Raising a lower bound a few operators at a time: 10 electrons in 8 orbitals of diazomethane with its C–H5 bond stretched to 1.65 Å

Diazomethane (CH₂N₂, SMILES C=[N+]=[N-], with its heavy atoms numbered from the left), with its C–H5 bond stretched from 1.07 to 1.65 Å. Bond lengths in Å: C–N2 1.25; N2–N3 1.13; C–H4 1.07. We keep 10 electrons in 8 localized RHF/cc-pVDZ orbitals, and freeze the other 12. Filled in the mean field: 1 = σ(C–H4), 2 = sp(N3), 3 = π(N2–N3), 4 = π(C–N2), 5 = σ(C–H5). Empty: 6 = σ*(C–H5), 7 = π*(C–N2–N3), 8 = σ*(C–H4).

Let a_p and b_p remove an up and a down electron from orbital p, and E_pq = a_p†a_q + b_p†b_q. Then H = Σ h_pq E_pq + ½ Σ (pq|rs) (E_pq E_rs − δ_qr E_ps) is defined by these rounded integrals, with h_pq = h_qp and (pq|rs) = (qp|rs) = (rs|pq). Any others are set to zero. That can drop small repulsion integrals, apart from their mean field, which we add to h. With that and the rounding, this H is only a model of the active space. Energies are in millihartree.
h11 = −3717, h22 = −3688, h33 = −3623, h44 = −3565, h55 = −3165, h66 = −2845, h77 = −3327, h88 = −2746, h12 = −7, h15 = −78, h16 = 4, h18 = −384, h25 = −5, h26 = 5, h34 = −145, h37 = 4, h47 = 20, h56 = −532, h58 = 21, h68 = 25
(11|11) = 704, (11|22) = 170, (11|33) = 222, (11|44) = 412, (11|55) = 351, (11|66) = 371, (11|77) = 348, (11|88) = 644, (22|22) = 769, (22|33) = 554, (22|44) = 240, (22|55) = 167, (22|66) = 164, (22|77) = 390, (22|88) = 167, (33|33) = 578, (33|44) = 326, (33|55) = 209, (33|66) = 211, (33|77) = 453, (33|88) = 218, (44|44) = 501, (44|55) = 352, (44|66) = 367, (44|77) = 455, (44|88) = 401, (55|55) = 526, (55|66) = 523, (55|77) = 303, (55|88) = 347, (66|66) = 560, (66|77) = 316, (66|88) = 368, (77|77) = 505, (77|88) = 340, (88|88) = 645
(14|14) = 28, (15|15) = 16, (16|16) = 20, (17|17) = 21, (18|18) = 148, (23|23) = 68, (27|27) = 36, (34|34) = 31, (37|37) = 117, (45|45) = 17, (46|46) = 14, (47|47) = 121, (48|48) = 16, (56|56) = 159, (57|57) = 12, (58|58) = 17, (67|67) = 12, (68|68) = 19, (78|78) = 13
(11|15) = −6, (11|16) = −20, (11|18) = 21, (11|34) = −30, (11|37) = −72, (11|47) = 98, (11|56) = 111, (11|58) = 34, (22|15) = −7, (22|16) = −6, (22|18) = 15, (22|26) = −5, (22|37) = 164, (22|47) = −79, (22|56) = 24, (22|58) = −8, (22|68) = −10, (33|15) = −6, (33|16) = −6, (33|18) = 26, (33|34) = 34, (33|37) = 92, (33|47) = −98, (33|56) = 38, (33|58) = −9, (33|68) = −15, (44|15) = 6, (44|18) = 83, (44|34) = 18, (44|37) = −93, (44|47) = 6, (44|56) = 103, (44|58) = −9, (44|68) = −26, (55|15) = 30, (55|16) = 28, (55|18) = 69, (55|34) = −19, (55|37) = −55, (55|47) = 68, (55|56) = 10, (55|58) = −13, (66|15) = 25, (66|16) = 25, (66|18) = 82, (66|34) = −19, (66|37) = −62, (66|47) = 72, (66|58) = −14, (66|68) = −8, (77|18) = 67, (77|34) = 38, (77|37) = −34, (77|47) = −61, (77|56) = 83, (77|58) = −7, (77|68) = −22, (88|15) = −8, (88|16) = −18, (88|18) = −6, (88|34) = −26, (88|37) = −70, (88|47) = 90, (88|56) = 111, (88|58) = 30, (88|68) = −6
(13|14) = −9, (13|17) = −8, (13|48) = −6, (13|78) = −5, (14|17) = 23, (14|38) = −6, (14|45) = 10, (14|46) = 7, (14|48) = 18, (14|57) = 10, (14|67) = 8, (14|78) = 16, (15|16) = 17, (15|18) = 21, (15|34) = −5, (15|47) = 12, (15|56) = 11, (15|58) = 5, (15|68) = 8, (16|18) = 10, (16|47) = 8, (16|58) = 6, (16|68) = 12, (17|38) = −5, (17|45) = 10, (17|46) = 7, (17|48) = 15, (17|57) = 9, (17|67) = 8, (17|78) = 14, (18|34) = −9, (18|37) = −20, (18|47) = 32, (18|56) = 40, (18|58) = −16, (18|68) = −15, (23|24) = −11, (23|27) = 48, (24|27) = −9, (34|37) = −22, (34|47) = −55, (34|56) = −9, (35|45) = −5, (37|56) = −23, (37|68) = 5, (38|48) = −5, (38|78) = −5, (45|46) = 14, (45|48) = 5, (45|57) = 13, (45|67) = 12, (45|78) = 6, (46|57) = 11, (46|67) = 11, (47|56) = 33, (47|58) = 7, (48|57) = 5, (48|78) = 14, (56|68) = −14, (57|67) = 11, (57|78) = 6, (58|68) = 14, (67|78) = 5

E₀ is the lowest energy of this finite-basis H for 10 electrons with total spin 0. ⟨H⟩ is linear in the moments γ_pq = ⟨E_pq⟩ and Γ(pq|rs) = ⟨E_pq E_rs⟩ − δ_qr γ_ps, the spin-free one- and two-electron reduced density matrices (RDMs). As H is real, we can take the state to be real, with γ_pq = γ_qp and Γ(pq|rs) = Γ(rs|pq) = Γ(qp|sr). Minimizing ⟨H⟩ over all values of the moments that meet a chosen set of necessary conditions is a semidefinite program, and gives a lower bound (the variational 2-RDM method, or bootstrap).

Our operators are the excitations E_pq, the triplet excitations M_pq = √6 b_p†a_q, the singlet pairs S_pq = b_q a_p + b_p a_q, the triplet pairs T_pq = √6 a_q a_p, the hole pairs S† and T†, and c_p = √2 a_p and c†. The square roots only clear fractions. Averaging a state over all directions of its spin leaves γ and Γ unchanged, so we always do so, for trial states too. Then γ and Γ determine the averages of our operators' products. Normal ordering gives
⟨E_pq†E_rs⟩ = δ_pr γ_qs + Γ(qp|rs)
⟨M_pq†M_rs⟩ = 3δ_pr γ_qs − Γ(qp|rs) − 2Γ(qs|rp)
⟨S_pq†S_rs⟩ = Γ(pr|qs) + Γ(ps|qr)
For holes, add 2δ_pq w_rs + 2δ_rs w_pq − δ_ps w_rq − δ_rq w_ps to each Γ(pq|rs), where w = δ − γ.

The N-representability conditions that we impose are:
- Sum rules, two for the number of electrons and one for the total spin: Σ γ_pp = 10, Σ_r Γ(pq|rr) = 9γ_pq and Σ_r Γ(pr|rq) = −3γ_pq.
- Box bounds: 0 ≤ γ_pp ≤ 2, 0 ≤ Γ(pp|qq) ≤ 4, and any other γ is within ±1 and Γ within ±2.
- ⟨A†A⟩ ≥ 0 for each single operator A above.
- The square O†O has ⟨O†O⟩ ≥ 0 for every real combination O of the operators in a chosen basis, so that their moment matrix ⟨A†B⟩ is positive semidefinite. It has a block for each type of operator, and the constant 1 counts as type E. Complete blocks give the P (S, T), Q (S†, T†) and G (E, M) conditions.

This H is small enough to diagonalize, so we do that first. To make a trial state, we take the main kets of the exact lowest state, and optimize and round their amplitudes. This trial state, which we don't normalize, gives an upper bound. In its kets, pq creates the singlet pair a_p†b_q† + a_q†b_p†, and pp creates a_p†b_p†.
ψ = 200|11 22 33 44 55⟩ − 37|11 22 33 44 66⟩ − 26|11 22 33 55 77⟩ − 22|11 22 44 55 77⟩ − 16|22 33 44 55 88⟩ − 7|11 22 34 55 77⟩ + 6|11 22 33 45 67⟩ + 5|11 22 33 66 77⟩ + 4|11 22 44 66 77⟩ + 4|14 22 33 55 78⟩ − 3|11 22 33 44 68⟩ − 3|11 22 33 47 55⟩ + 3|11 22 37 44 56⟩ − 3|11 33 44 55 77⟩ − 3|18 22 33 44 56⟩ + 3|22 33 44 66 88⟩ − 2|11 22 33 44 88⟩ − 2|11 22 37 44 55⟩ − 2|13 22 44 55 78⟩ − 2|15 22 33 44 66⟩ − 2|15 22 33 44 88⟩ − 2|22 33 44 55 66⟩ − 2|22 33 44 55 68⟩ − 2|22 33 44 55 77⟩ + 2|22 33 55 77 88⟩ + 2|22 44 55 77 88⟩ + |11 22 33 45 78⟩ + |11 22 34 66 77⟩ + |11 22 44 56 77⟩ + |14 22 33 55 67⟩ − |14 22 33 66 78⟩
Its energy is U ≈ −20826.488, and its correlation energy, counted from its first ket, is 80. The orbitals hold 1.98, 2.00, 1.97, 1.96, 1.93, 0.07, 0.07 and 0.02 electrons. By the gap we mean U minus the lower bound, and by a gain or loss a rise or fall of the lower bound. We also solve with complete blocks beforehand, and use that bound and E₀ to judge our progress and decide when to stop.

We start from the 195 operators that come nearest to annihilating ψ, and add 6 by a quick search that, after each solve, takes the candidate with the highest estimated gain per operator. That gives this basis:
Block E: all but the constant, E11, E22, E33, E44, E55, E62, E63, E64, E71, E72, E73, E74, E75, E82, E83, E84 and E85
Block M: all but M61, M62, M63, M64, M65, M71, M72, M73, M75, M81, M82, M83, M84 and M85
Block S: all but S11, S12, S13, S14, S15, S22, S23, S24, S25, S33, S34, S35, S44, S45 and S55
Block S†: all but S66†, S67†, S68† and S78†
Block T: all but T12, T13, T14, T15, T23, T24, T25, T34, T35 and T45
Block T†: all but T67†, T68† and T78†
Block c: c6, c7, c8
Block c†: all but c6†, c7† and c8†
The bound is then −21006.9.

At each step we look for single operators or small groups that would rule out the current minimizer, and shortlist them, mainly by cheap estimates that use ψ. We try each candidate by solving again, and keep the one that raises the bound most per operator. Those that we show or work through are picked afterwards: the winner, and a sample that favours large gains and violations. Choices are made before rounding, and ties or very near ties are broken arbitrarily. Gains, losses and computed bounds follow from the rounded gaps, so a very small gain or loss shows as zero. Moments, matrix entries, weights and other diagnostics are each rounded from unrounded values, so they can disagree in the last digits, or show as zero when small. Numbers are computed in floating point unless they are called proved. Proved bounds are rounded outwards, and the windows between them come from the printed numbers, as do percentages. By the minimizer we mean the optimal moments, taken near their analytic centre if they aren't unique.

The dual solution is a certificate: it writes ⟨H⟩ as the bound plus nonnegative terms, such as weighted squares. A term's slack is its value in ψ, so the slacks add up to the gap and show where the bound, or ψ, falls short. In a tight certificate, an operator's square can therefore have a large weight only if the operator nearly annihilates ψ. A certificate's split into squares isn't unique, so squares that we quote in different places can come from different splits. In tables, O combines the new operators, and perhaps some already in the basis, so that its square has a negative average at the minimizer.

Step 1. The gap is 180.4. We try 24 candidates, and show 10.
The off-diagonal moments that lower the minimizer's energy most, relative to ψ, are Γ(44|56) = −0.28 (0.00 in ψ; coefficient 206 in ⟨H⟩, counting every term with this moment), Γ(33|47) = 0.20 (−0.05 in ψ; coefficient −196 in ⟨H⟩) and Γ(22|37) = −0.18 (−0.03 in ψ; coefficient 328 in ⟨H⟩).
add | O | ⟨O†O⟩ | in ψ | gain
E71 | E38 − 0.7 E71 | −1.9 | 0.91 | 19.6
E83 | E17 − 0.6 E83 | −1.7 | 0.68 | 19.1
M64 | M46 − 0.7 M64 | −5.8 | 2.8 | 30.4
M65 | M56 − 0.3 M65 − 0.2 M74 | −0.48 | 0.25 | 15.3
M75 | M48 − 0.5 M75 | −1.8 | 1.4 | 20.2
M83 | M17 + 0.4 M83 | −1.3 | 0.90 | 18.0
S44 | S66 + 0.6 S44 | −3.4 | 1.5 | 32.4
S66† | S44† + 0.7 S66† | −3.9 | 1.9 | 50.4
S78† | S13† − 0.7 S78† | −2.4 | 0.89 | 44.2
T78† | T45† + 0.5 T78† | −1.5 | 1.4 | 26.6
We keep S66†, which puts a singlet pair into σ*(C–H5). To see why S55† and S66† go together, note that S55†|11 22 33 44 66⟩ = S66†|11 22 33 44 55⟩. These kets have amplitudes −37 and 200 in ψ, so they cancel in S55† + 0.18 S66†. Its square averages to 0.0024 in ψ, against 0.13 for S55† alone. The new certificate has S66† in the square of S55† + 0.29 S66† + 0.16 S11† + 0.13 S44† + …, with weight 89, and its cross terms with S66† supply 104 of the coefficient 159 of Γ(56|56) in ⟨H⟩.

Step 2. The gap is 130.0. We try 24 candidates, and show 11.
Slack in each block or other part of the certificate, leaving out any that rounds to zero: box bounds 38, E 45, M 19, S 5, S† 20, T† 3.
(a) The minimizer has Γ(17|38) = 2 (0.02 in ψ; coefficient −10 in ⟨H⟩). For A = S13† and B = S78†,
⟨A†A⟩ = 2 − γ11 − γ33 + Γ(11|33) + Γ(13|31) = 0.02
⟨A†B⟩ = Γ(17|38) + Γ(18|37) = 2.32, ⟨B†B⟩ = 2 − γ77 − γ88 + Γ(77|88) + Γ(78|87) = 1.78
So O = A − 0.7B has ⟨O†O⟩ = −2.4, against 0.89 in ψ.
Adding S78† gains 44.0.
(b) The minimizer has Γ(17|38) = 2 (0.02 in ψ; coefficient −10 in ⟨H⟩), γ11 = 1.95, γ77 = 0.22, Γ(11|88) = 0.01, Γ(18|37) = 0.32, Γ(18|81) = 0.00, Γ(33|77) = 0.22 and Γ(37|73) = −0.09. For O = M37 + 0.5 M81,
⟨O†O⟩ = [3γ77 − 2Γ(33|77) − Γ(37|73)] + 0.25[3γ11 − 2Γ(11|88) − Γ(18|81)] − [2Γ(17|38) + Γ(18|37)] = 0.31 + 1.46 − 4.32 = −2.55, against 1.5 in ψ.
Adding M81 gains 22.6.
(c) The minimizer has Γ(47|58) = −2 (−0.01 in ψ; coefficient 14 in ⟨H⟩), γ44 = 1.87, γ88 = 0.05, Γ(47|74) = −0.09 and Γ(58|85) = −0.01. For O = E58 + 0.7 E74,
⟨O†O⟩ = [γ88 + Γ(58|85)] + 0.49[γ44 + Γ(47|74)] + 1.4Γ(47|58) = 0.04 + 0.87 − 2.80 = −1.89, against 0.93 in ψ.
Adding E74 gains 34.1.
Gains from other candidates: E64 → 4.2; E71 → 19.6; E73 → 12.4; M71 → 21.3; M73 → 21.6; M84 → 18.6; S44 → 3.8; T78† → 27.6.
We keep S78†, which puts a singlet pair into π*(C–N2–N3) and σ*(C–H4). The new certificate has S78† in the square of S14† + 0.65 S45† + 0.44 S17† − 0.36 S13† + 0.22 S78† + …, with weight 62, and its cross terms with S78† supply all of the coefficient −10 of Γ(17|38) in ⟨H⟩.

If a square averages to −v at the minimizer, forcing it up to zero should raise the bound by about kv²/2, where k is its stiffness. A new operator often gains more than that, since it allows other squares too. One extra solve gives the stiffness of every square: 1/k = gᵀ(∇²Φ)⁻¹g, where g is the gradient of that average with respect to the independent moments, and Φ = −μ Σ log det is the interior-point solver's barrier, summed over the blocks and scalar inequalities, at the central path's point with μ = gap/200. These estimates can be a poor guide, so we leave them out at steps where box bounds account for much of the gap.

Step 3. The gap is 86.0. We try 27 candidates, and show 7.
Terms with most slack, taking at most one from each block: the square of E47 + 0.83 E18 − 0.71 E37 + 0.56 E56 + … with weight 68 has 25; the square of M56 + 0.8 M47 + 0.69 M16 + 0.66 M34 + … with weight 12 has 13; the square of S33† + 0.81 S44† + 0.42 S77† + 0.35 S11† + … with weight 61 has 10.
Off the diagonal, the energy is lowered most by Γ(22|37) = −0.19 (−0.03 in ψ; coefficient 328 in ⟨H⟩), γ56 = 0.04 (0.00 in ψ; coefficient −1064 in ⟨H⟩), Γ(33|47) = 0.19 (−0.05 in ψ; coefficient −196 in ⟨H⟩) and Γ(22|47) = 0.17 (−0.05 in ψ; coefficient −158 in ⟨H⟩).
The minimizer has Γ(56|56) = −0.45 (−0.36 in ψ; coefficient 159 in ⟨H⟩), Γ(66|66) = 0.035 (0.066 in ψ) and Γ(55|55) = 1.82. For O = S66 + 0.2 S55,
⟨O†O⟩ = 2Γ(66|66) + 0.08Γ(55|55) + 0.8Γ(56|56) = 0.070 + 0.146 − 0.360 = −0.144, against 0.002 in ψ.
Adding S55 would give the enlarged matrix the lowest eigenvalue −0.18, whose eigenvector's square has stiffness 290, which suggests a gain of 4.7. It gains 8.8.
Other candidates:
add | lowest eigenvector of the enlarged matrix | eigenvalue −v | eigenvector's square in ψ | k | kv²/2 | gain
E73 | 0.6 E37 − 0.5 E56 − 0.4 E18 + 0.3 E73 + … | −0.13 | 0.12 | 530 | 4.5 | 9.9
E74 | 0.6 E58 + 0.4 E47 + 0.3 E74 + 0.3 E56 + … | −0.24 | 0.17 | 63 | 1.8 | 16.0
E75 | 0.8 E46 − 0.4 E48 + 0.3 E75 + 0.2 E76 + … | −0.18 | 0.15 | 100 | 1.6 | 4.9
M81 | 0.6 M56 + 0.5 M18 + 0.3 M16 − 0.2 M81 + … | −0.10 | 0.31 | 140 | 0.7 | 1.9
S15 | 0.7 S68 − 0.5 S88 + 0.2 S18 + 0.2 S15 + … | −0.045 | 0.066 | 270 | 0.3 | 0.8
S67† | 0.8 S45† + 0.4 S67† − 0.3 S35† + 0.2 S46† + … | −0.38 | 0.23 | 3.5 | 0.3 | 16.5
We keep S67†, which puts a singlet pair into σ*(C–H5) and π*(C–N2–N3). The new certificate has S67† in the square of S45† + 0.6 S14† + 0.43 S46† + 0.16 S67† + …, with weight 75, and its cross terms with S67† supply 24 of the coefficient 66 of Γ(47|56) in ⟨H⟩.

Step 4. The gap is 69.5. We try 29 candidates.
Slack by part: E 35, M 9, S 2, S† 21, T† 3.
As a check, we then solve for each operator not yet in block E, with these gains: the constant → 0.8; E11 → 0.7; E22 → 0.9; E33 → 2.0; E44 → 0.6; E55 → 1.1; E62 → 0.0; E63 → 1.5; E64 → 0.2; E71 → 0.2; E72 → 0.0; E73 → 11.0; E74 → 11.4; E75 → 1.2; E82 → 0.0; E83 → 0.0; E84 → 1.0; E85 → 2.3.
And for each not yet in block M: M61 → 0.1; M62 → 0.0; M63 → 0.0; M64 → 0.1; M65 → 1.2; M71 → 0.4; M72 → 0.0; M73 → 1.3; M75 → 1.0; M81 → 0.9; M82 → 0.0; M83 → 0.1; M84 → 1.1; M85 → 0.5.
The best of these is also the best of our candidates. We keep E74, which moves an electron from π(C–N2) to π*(C–N2–N3). Note that E47|11 22 33 55 77⟩ = E74|11 22 33 44 55⟩. These kets have amplitudes −26 and 200 in ψ, so they cancel in E47 + 0.13 E74. Its square averages to 0.0058 in ψ, against 0.038 for E47 alone. The new certificate has E74 in the square of E47 − 0.63 E37 − 0.62 E77 + 0.55 E18 + 0.23 E74 + …, with weight 74, and its cross terms with E74 supply 19 of the coefficient 64 of Γ(18|47) in ⟨H⟩.

Step 5. The gap is 58.1. We try 26 candidates, and show 12.
Terms with most slack: the square of E18 − 0.95 E37 + 0.78 E47 + 0.66 E56 + … with weight 59 has 14; the square of S33† + 0.69 S44† − 0.47 S47† + 0.37 S77† + … with weight 65 has 8.
(a) The minimizer has Γ(37|56) = 0.35 (0.06 in ψ; coefficient −46 in ⟨H⟩). For A = E56, B = E37, C = E65 and D = E73,
⟨A†A⟩ = γ66 + Γ(56|65) = 0.12
⟨A†B⟩ = Γ(37|65) = −0.096, ⟨B†B⟩ = γ77 + Γ(37|73) = 0.10
⟨A†C⟩ = Γ(56|56) = −0.42, ⟨B†C⟩ = Γ(37|56) = 0.35, ⟨C†C⟩ = γ55 + Γ(56|65) = 1.85
⟨A†D⟩ = Γ(37|56) = 0.35, ⟨B†D⟩ = Γ(37|37) = −0.38, ⟨C†D⟩ = Γ(37|65) = −0.10, ⟨D†D⟩ = γ33 + Γ(37|73) = 1.86
So O = A − 0.9B + 0.4C − 0.3D has ⟨O†O⟩ = −0.14, against 0.14 in ψ.
Adding E73 would give eigenvalue −0.14 and stiffness 890, so we expect 8.7. It gains 12.6.
(b) The minimizer has Γ(66|66) = 0.02 (0.07 in ψ), Γ(56|56) = −0.42 (−0.36 in ψ; coefficient 159 in ⟨H⟩) and Γ(55|55) = 1.87. For O = S66 + 0.2 S55,
⟨O†O⟩ = 2Γ(66|66) + 0.08Γ(55|55) + 0.8Γ(56|56) = 0.040 + 0.150 − 0.336 = −0.146, against 0.002 in ψ.
Adding S55 would give eigenvalue −0.17 and stiffness 290, so we expect 4.2. It gains 6.2.
(c) The minimizer has Γ(16|58) = −0.254 (0.03 in ψ; coefficient 12 in ⟨H⟩), Γ(11|55) = 3.69, Γ(15|51) = −1.84, Γ(18|56) = −0.106, Γ(66|88) = 0.064 and Γ(68|86) = −0.007. For O = S68 + 0.2 S15,
⟨O†O⟩ = [Γ(66|88) + Γ(68|86)] + 0.04[Γ(11|55) + Γ(15|51)] + 0.4[Γ(16|58) + Γ(18|56)] = 0.0570 + 0.0740 − 0.1440 = −0.0130, against 0.067 in ψ.
Adding S15 would give eigenvalue −0.044 and stiffness 350, so we expect 0.3. It gains 0.9.
Gains from other candidates: E33 → 2.1; E55 → 1.9; E75 → 1.1; M65 → 2.1; M65 and M81 → 4.2; M73 → 0.7; M85 → 0.4; S44 → 0.8; S68† → 3.9.
We keep E73, which moves an electron from π(N2–N3) to π*(C–N2–N3).

Step 6. The gap is 45.5. We try 28 candidates, and show 12.
(a) The minimizer has Γ(66|77) = 0.14 (0.01 in ψ) and Γ(44|66) = 0.23 (0.14 in ψ). For A = E66, B = E77, C = E55 and D = E44,
⟨A†A⟩ = γ66 + Γ(66|66) = 0.15
⟨A†B⟩ = Γ(66|77) = 0.14, ⟨B†B⟩ = γ77 + Γ(77|77) = 0.16
⟨A†C⟩ = Γ(55|66) = 0.02, ⟨B†C⟩ = Γ(55|77) = 0.21, ⟨C†C⟩ = γ55 + Γ(55|55) = 3.73
⟨A†D⟩ = Γ(44|66) = 0.23, ⟨B†D⟩ = Γ(44|77) = 0.12, ⟨C†D⟩ = Γ(44|55) = 3.65, ⟨D†D⟩ = γ44 + Γ(44|44) = 3.83
So O = A − 0.8B + 0.7C − 0.6D has ⟨O†O⟩ = −0.20, against 0.085 in ψ.
Adding E44 and E55 would give eigenvalue −0.11 and stiffness 730, so we expect 4.4. They gain 12.6, and separately they gain 0.4 and 1.3.
(b) The minimizer has Γ(11|55) = 3.67 (3.82 in ψ) and Γ(16|58) = −0.24 (0.03 in ψ; coefficient 12 in ⟨H⟩). For A = S15† and B = S68†,
⟨A†A⟩ = 2 − γ11 − γ55 + Γ(11|55) + Γ(15|51) = 0.011
⟨A†B⟩ = Γ(16|58) + Γ(18|56) = −0.37, ⟨B†B⟩ = 2 − γ66 − γ88 + Γ(66|88) + Γ(68|86) = 1.87
So O = A + 0.2B has ⟨O†O⟩ = −0.062, against 0.067 in ψ.
Adding S68† would give eigenvalue −0.084 and stiffness 350, so we expect 1.2. It gains 4.0.
(c) The minimizer has Γ(66|66) = 0.01 (0.07 in ψ), Γ(56|56) = −0.43 (−0.36 in ψ; coefficient 159 in ⟨H⟩) and Γ(55|55) = 1.85. For O = S66 + 0.2 S55,
⟨O†O⟩ = 2Γ(66|66) + 0.08Γ(55|55) + 0.8Γ(56|56) = 0.020 + 0.148 − 0.344 = −0.176, against 0.002 in ψ.
Adding S55 would give eigenvalue −0.19 and stiffness 300, so we expect 5.4. It gains 7.5.
Gains from other candidates: E11 → 0.7; E11 and E55 → 7.6; E22 → 0.6; E64 → 0.5; M65 → 1.6; M65 and M81 → 3.4; M81 → 1.6; S33 → 2.1; S34 → 0.1.
We keep S55, which takes a singlet pair from σ(C–H5). Note that S66|11 22 33 44 66⟩ = S55|11 22 33 44 55⟩. These kets have amplitudes −37 and 200 in ψ, so they cancel in S66 + 0.18 S55. Its square averages to 0.0015 in ψ, against 0.13 for S66 alone. The new certificate has S55 in the square of S66 − 0.61 S56 + 0.2 S55 + 0.19 S88 + …, with weight 52, and its cross terms with S55 supply 42 of the coefficient 159 of Γ(56|56) in ⟨H⟩.

Step 7. The gap is 38.0. We try 30 candidates, and show 8.
Off the diagonal, the energy is lowered most by Γ(22|37) = −0.12 (−0.03 in ψ; coefficient 328 in ⟨H⟩), Γ(37|37) = −0.32 (−0.21 in ψ; coefficient 117 in ⟨H⟩), Γ(18|18) = −0.24 (−0.16 in ψ; coefficient 148 in ⟨H⟩) and Γ(11|58) = −0.16 (0.00 in ψ; coefficient 68 in ⟨H⟩).
add | eigenvector | −v | in ψ | k | kv²/2 | gain
E11 | 0.6 E58 + 0.6 E37 + 0.3 E16 + 0.07 E11 + … | −0.018 | 0.045 | 850 | 0.1 | 0.7
E11, E33 | 0.4 E33 − 0.4 E11 + 0.4 E77 − 0.4 E56 + … | −0.076 | 0.018 | 850 | 2.5 | 8.3
E11, E33, E55 | 0.5 E33 + 0.4 E77 − 0.3 E18 − 0.3 E56 + … | −0.089 | 0.018 | 720 | 2.9 | 12.7
E44 | 0.7 E58 + 0.6 E37 + 0.3 E16 + 0.07 E44 + … | −0.016 | 0.050 | 720 | 0.1 | 0.5
M61 | 0.7 M58 + 0.4 M47 + 0.3 M11 − 0.1 M61 + … | −0.047 | 0.072 | 260 | 0.3 | 0.5
M65, M81 | 0.6 M18 + 0.6 M56 + 0.4 M47 − 0.2 M65 + … | −0.33 | 0.14 | 48 | 2.6 | 4.4
S11 | 0.9 S88 + 0.2 S68 + 0.2 S66 + 0.1 S11 + … | −0.061 | 0.013 | 1100 | 2.0 | 3.1
S68† | 0.9 S15† + 0.3 S11† + 0.2 S68† − 0.2 S56† + … | −0.10 | 0.079 | 290 | 1.5 | 3.9
We keep E11, E33 and E55. The sum E11 + E88 counts the electrons in σ(C–H4) and σ*(C–H4) together, and that number fluctuates much less than its parts: its variance is 0.0023 in ψ, against 0.030 for E11 alone. The new certificate has E11 in the square of E88 + 0.81 E47 − 0.71 E33 + 0.68 E11 + …, with weight 86.

Step 8. The gap is 25.27. We try 28 candidates, and show 11.
(a) The minimizer has Γ(16|58) = −0.22 (0.03 in ψ; coefficient 12 in ⟨H⟩). For A = M18, B = M56 and C = M65,
⟨A†A⟩ = 3γ88 − 2Γ(11|88) − Γ(18|81) = 0.07
⟨A†B⟩ = −2Γ(15|68) − Γ(18|65) = −0.01, ⟨B†B⟩ = 3γ66 − 2Γ(55|66) − Γ(56|65) = 0.26
⟨A†C⟩ = −2Γ(16|58) − Γ(18|56) = 0.54, ⟨B†C⟩ = −3Γ(56|56) = 1.12, ⟨C†C⟩ = 3γ55 − 2Γ(55|66) − Γ(56|65) = 5.67
So O = A + 0.9B − 0.3C has ⟨O†O⟩ = −0.16, against 0.15 in ψ.
Adding M65 would give eigenvalue −0.21 and stiffness 100, so we expect 2.2. It gains 3.09.
(b) The minimizer has Γ(77|88) = 0.04 (0.00 in ψ) and Γ(44|77) = 0.034 (0.061 in ψ). For A = E88, B = E77, C = E11 and D = E44,
⟨A†A⟩ = γ88 + Γ(88|88) = 0.042
⟨A†B⟩ = Γ(77|88) = 0.043, ⟨B†B⟩ = γ77 + Γ(77|77) = 0.131
⟨A†C⟩ = Γ(11|88) = 0.008, ⟨B†C⟩ = Γ(11|77) = 0.135, ⟨C†C⟩ = γ11 + Γ(11|11) = 3.935
⟨A†D⟩ = Γ(44|88) = 0.044, ⟨B†D⟩ = Γ(44|77) = 0.034, ⟨C†D⟩ = Γ(11|44) = 3.825, ⟨D†D⟩ = γ44 + Γ(44|44) = 3.843
So O = A − 0.8B + 0.7C − 0.7D has ⟨O†O⟩ = −0.044, against 0.038 in ψ.
Adding E44 would give eigenvalue −0.050 and stiffness 1500, so we expect 1.9. It gains 5.32.
Gains from other candidates: E84 → 0.46; M65 and M81 → 5.20; M73 → 1.06; M75 → 0.02; M81 → 2.63; S11 → 2.13; S15 → 0.85; S33, S34 and S44 → 2.63; S68† → 2.70.
We keep E44, which counts the electrons in π(C–N2). The sum E33 + E44 + E77 counts the electrons in π(N2–N3), π(C–N2) and π*(C–N2–N3) together, and that number fluctuates much less than its parts: its variance is 0.0012 in ψ, against 0.071 for E44 alone. The new certificate has E44 in the square of E88 − 0.95 E56 − 0.92 E18 − 0.89 E77 − 0.7 E44 − 0.54 E33 + …, with weight 49.

Step 9. The gap is 19.95. We try 29 candidates, and show 7.
Slack by part: E 7.5, M 4.6, S 0.8, S† 5.8, T 0.1, T† 1.2.
Off the diagonal, the energy is lowered most by Γ(18|18) = −0.20 (−0.16 in ψ; coefficient 148 in ⟨H⟩), Γ(47|47) = −0.29 (−0.25 in ψ; coefficient 121 in ⟨H⟩), Γ(56|56) = −0.378 (−0.355 in ψ; coefficient 159 in ⟨H⟩) and Γ(11|58) = −0.05 (0.00 in ψ; coefficient 68 in ⟨H⟩).
add | eigenvector | −v | in ψ | k | kv²/2 | gain
E85 | 0.7 E16 − 0.4 E18 + 0.4 E56 + 0.1 E85 + … | −0.017 | 0.025 | 2900 | 0.42 | 1.07
M65 | 0.6 M56 + 0.5 M18 + 0.5 M47 − 0.2 M65 + … | −0.20 | 0.069 | 130 | 2.6 | 3.43
M81 | 0.7 M18 + 0.4 M47 + 0.4 M56 − 0.1 M81 + … | −0.094 | 0.084 | 300 | 1.3 | 2.41
S11 | 0.9 S88 + 0.3 S66 + 0.2 S56 + 0.1 S11 + … | −0.029 | 0.0076 | 1400 | 0.59 | 0.79
S11, S33, S44 | 0.7 S77 + 0.5 S88 + 0.3 S66 + 0.3 S56 + … | −0.078 | 0.019 | 10 | 0.03 | 2.07
S33, S44 | 0.8 S77 + 0.3 S56 + 0.3 S66 + 0.3 S88 + … | −0.063 | 0.022 | 61 | 0.12 | 0.91
S68† | 0.9 S15† + 0.4 S11† + 0.3 S55† + 0.2 S68† + … | −0.052 | 0.039 | 300 | 0.41 | 2.08
We keep M65, which moves an electron from σ(C–H5) to σ*(C–H5) and flips its spin. Note that M56|11 22 33 44 66⟩ = −M65|11 22 33 44 55⟩. These kets have amplitudes −37 and 200 in ψ, so they cancel in M56 − 0.18 M65. Its square averages to 0.0075 in ψ, against 0.20 for M56 alone.

Steps 10 to 16, showing only what we keep:
step | gap | add | O | ⟨O†O⟩ | in ψ | gain
10 | 16.52 | M81 | M18 + 0.6 M56 − 0.16 M65 − 0.1 M74 − 0.1 M81 | −0.058 | 0.042 | 1.83
11 | 14.69 | E85 | E18 − 0.8 E47 − 0.1 E74 + 0.07 E81 − 0.06 E85 | −0.0031 | 0.0062 | 0.97
12 | 13.72 | S44 | S77 + 0.8 S88 + 0.7 S56 + 0.2 S44 | −0.071 | 0.10 | 0.78
13 | 12.94 | S11 | S88 + 0.5 S77 + 0.1 S11 + 0.1 S44 | −0.019 | 0.022 | 0.76
14 | 12.18 | M73 | M37 − 0.9 M18 − 0.15 M73 + 0.1 M81 | −0.046 | 0.026 | 0.75
15 | 11.43 | S33, S34 | S77 + 0.4 S56 + 0.1 S33 + 0.1 S44 − 0.07 S34 | −0.033 | 0.0085 | 0.98
16 | 10.45 | S15 | S88 − 0.9 S77 − 0.1 S15 − 0.1 S33 − 0.1 S44 + 0.07 S11 | −0.022 | 0.025 | 0.48

With 19 operators added, the bound is −20836.46 and the gap is 9.97. We stop here, because little is left to gain in this way.

To judge what completing one block would gain, we can add up kv²/2 over the negative eigenvectors that it would have at the last minimizer:
block | lowest eigenvalue | Σ kv²/2 | gain
E | −0.020 | 0.01 | 0.68
M | −0.018 | 0.29 | 0.78
S | −0.014 | 0.12 | 0.28
S† | −0.014 | 0.03 | 0.26
T | −0.000029 | <0.01 | 0.00
T† | −0.00071 | <0.01 | 0.00
Completing every block, which gives all of P, Q and G, would leave a gap of 8.56. Adding the T1 and T2 conditions as well, ⟨O†O + OO†⟩ ≥ 0 for every cubic O, would leave 1.857.

To see which of the first 15 choices still matter, we take each out of the final basis in turn:
operators | gain when added | loss if removed now
S66† | 50.4 | 2.78
S78† | 44.0 | 1.17
S67† | 16.5 | 1.47
E74 | 11.4 | 14.46
E73 | 12.6 | 10.27
S55 | 7.5 | 1.07
E11, E33, E55 | 12.7 | 10.29
E44 | 5.32 | 3.35
M65 | 3.43 | 2.62
M81 | 1.83 | 1.96
E85 | 0.97 | 0.78
S44 | 0.78 | 1.90
S11 | 0.76 | 1.19
M73 | 0.75 | 0.62
S33, S34 | 0.98 | 1.25

The sum-of-squares certificate for the conditions that we chose, rounded to rational numbers and verified in exact arithmetic, proves E₀ ≥ −20836.47. These are some of its main squares:
weight | operator | slack
347 | E18 + 0.13 E56 − 0.13 E58 + 0.11 E47 + … | 0.8
225 | E56 − 0.25 E55 − 0.22 E66 + 0.21 E88 + … | 0.7
97 | S33† + 0.55 S34† − 0.31 S47† + 0.23 S44† + … | 0.1
95 | E47 − 0.54 E77 + 0.52 E11 + 0.49 E88 + … | 0.3
61 | E88 + 0.97 E11 + 0.59 E68 − 0.58 E66 + … | 0.4
42 | S77 + 0.13 S44 + 0.12 S18 + 0.11 S33 + … | 0.5
Since E18 puts an electron into the nearly full σ(C–H4), it nearly annihilates ψ, and its square averages to only 0.016 there.

With the trial state, we have proved −20836.47 ≤ E₀ ≤ −20826.48, a window of 9.99, or 12% of ψ's correlation energy. Our earlier diagonalization gave E₀ ≈ −20828.19, so the lower bound is off by 8.28 and the upper by 1.71.